Effective mass along ∇y from the ground state's density, in a monoclinic lattice with space group P2/m

In the infinite continuum, H = −∇² + (∇²√ρ)/√ρ has ground state √ρ, where

ρ = 1 − 0.3 C₁ − 0.3 C₂ + 0.3 C₃
C₁ = cos y
C₂ = cos z
C₃ = cos x cos y

The coordinates are the phases of the reciprocal basis vectors, in which ∇² = ∂x² + 0.5∂x∂z + 1.25∂y² + 1.5∂z². For small k along ∇y the lowest band is φ|k|². Bound φ = m/m*, which is also a mean-field condensate's superfluid fraction at this density.

Bounds are rounded outwards (lower ones down, upper ones up). Percentages come from the printed numbers.

For periodic u, the state √ρ exp(iκ(y + u)) has energy κ²J, where J = ⟨ρ|∇(y + u)|²⟩ is a mean over the cell. The best u is exact to order κ², so φ = min J/1.25. Term by term, 0.1 ≤ ρ ≤ 1.9, so φ ≥ 0.1. By Cauchy–Schwarz, any conserved current also gives a lower bound. A uniform one gives φ ≥ 1/⟨1/ρ⟩ ≥ 0.84, and straight streamlines (Leggett) the mean of each line's harmonic mean, φ ≥ 0.92. At fixed y, ρ averages to 1 − 0.3 cos y, so the best u(y) gives the harmonic mean of that, φ ≤ 0.954.

Any u has a residual r = ∇·ρ∇(y + u), and correcting it would lower J by exactly ⟨r (−∇·ρ∇)⁻¹ r⟩. Replacing ρ there by its extremes puts the minimum between J − R/0.1 and J − R/1.9, where R = ⟨r (−∇²)⁻¹ r⟩. These eight waves are needed, with −∇²f = tf:

wave | t | mean square
f₁ = sin y | 1.25 | 1/2
f₂ = cos x sin y | 2.25 | 1/4
f₃ = sin y cos z | 2.75 | 1/4
f₄ = cos(x − z) sin y | 3.25 | 1/4
f₅ = cos(x + z) sin y | 4.25 | 1/4
f₆ = sin 2y | 5 | 1/2
f₇ = cos x sin 2y | 6 | 1/4
f₈ = cos 2x sin 2y | 9 | 1/4

∇y·∇C₁ = −1.25 f₁, ∇y·∇C₂ = 0 and ∇y·∇C₃ = −1.25 f₂. So u = 0 has r = 0.375 f₁ − 0.375 f₂ and R = 0.375²×(1/2)/1.25 + 0.375²×(1/4)/2.25 ≈ 0.071875, giving 0.425 ≤ φ ≤ 0.970, which gains nothing from below. Next vary u in f₁ and f₂.

−∇·(C₁∇f₁) = (5/4) f₆
−∇·(C₂∇f₁) = (5/4) f₃
−∇·(C₃∇f₁) = (5/4) f₇
−∇·(C₁∇f₂) = (7/4) f₇
−∇·(C₂∇f₂) = f₄ + (5/4) f₅
−∇·(C₃∇f₂) = (5/8) f₆ + (9/8) f₈

With coefficients c₁ and c₂, J = 1.25 − 0.375 c₁ + 0.1875 c₂ + 0.625 c₁² + 0.5625 c₂². Near its minimum, u = 0.3 f₁ − 0.17 f₂ has J ≈ 1.1781 and
r = 0.0075 f₂ + 0.1125 f₃ − 0.051 f₄ − 0.06375 f₅ + 0.144375 f₆ − 0.20175 f₇ + 0.057375 f₈.
Then R ≈ 0.00547 (its largest parts being 38% from f₆, 31% from f₇ and 21% from f₃), so 0.898 ≤ φ ≤ 0.941. The best u has the symmetry of ∇y·∇ρ, and all such waves up to a cutoff give:

symmetrized waves in u | J/1.25 ≤ | φ ≥ | φ ≤ | width/(1 − φ) | time
2 with t ≤ 2.25 | 0.943 | 0.899 | 0.941 | 66% | 2 ms
5 with t ≤ 4.25 | 0.942 | 0.908 | 0.940 | 51% | 1 ms
11 with t ≤ 7 | 0.9376 | 0.9323 | 0.9373 | 7.9% | 6 ms
25 with t ≤ 11.5 | 0.9372 | 0.9345 | 0.9371 | 4.1% | 1 ms
57 with t ≤ 19.25 | 0.93681 | 0.93627 | 0.93679 | 0.82% | 6 ms
127 with t ≤ 32.25 | 0.936722 | 0.936636 | 0.936718 | 0.13% | 10 ms
280 with t ≤ 54.5 | 0.9367060 | 0.9366983 | 0.9367056 | 0.012% | 10 ms
515 with t ≤ 80.75 | 0.9367046 | 0.9367030 | 0.9367046 | 0.0025% | 30 ms

So 1.0675724 ≤ m*/m ≤ 1.0675743. Second order in ρ − 1 gives 1 − 0.071875/1.25, which is provably too high, by about 9.2% of 1 − φ. Along ∇x, φ lies in [0.9869, 0.9870], so that direction is lighter. Along ∇z, φ lies in [0.9512, 0.9513], so that direction is lighter.

Changing the modulation gives:

ρ | second order | certified φ
1 − 0.15 C₁ − 0.15 C₂ + 0.15 C₃ | 0.9856 | [0.9853, 0.9854]
1 − 0.3 C₂ + 0.3 C₃ | 0.9875 | [0.9869, 0.9870]
1 − 0.3 C₁ + 0.3 C₃ | 0.9425 | [0.9389, 0.9390]
1 − 0.3 C₁ − 0.3 C₂ | 0.9550 | [0.9527, 0.9528]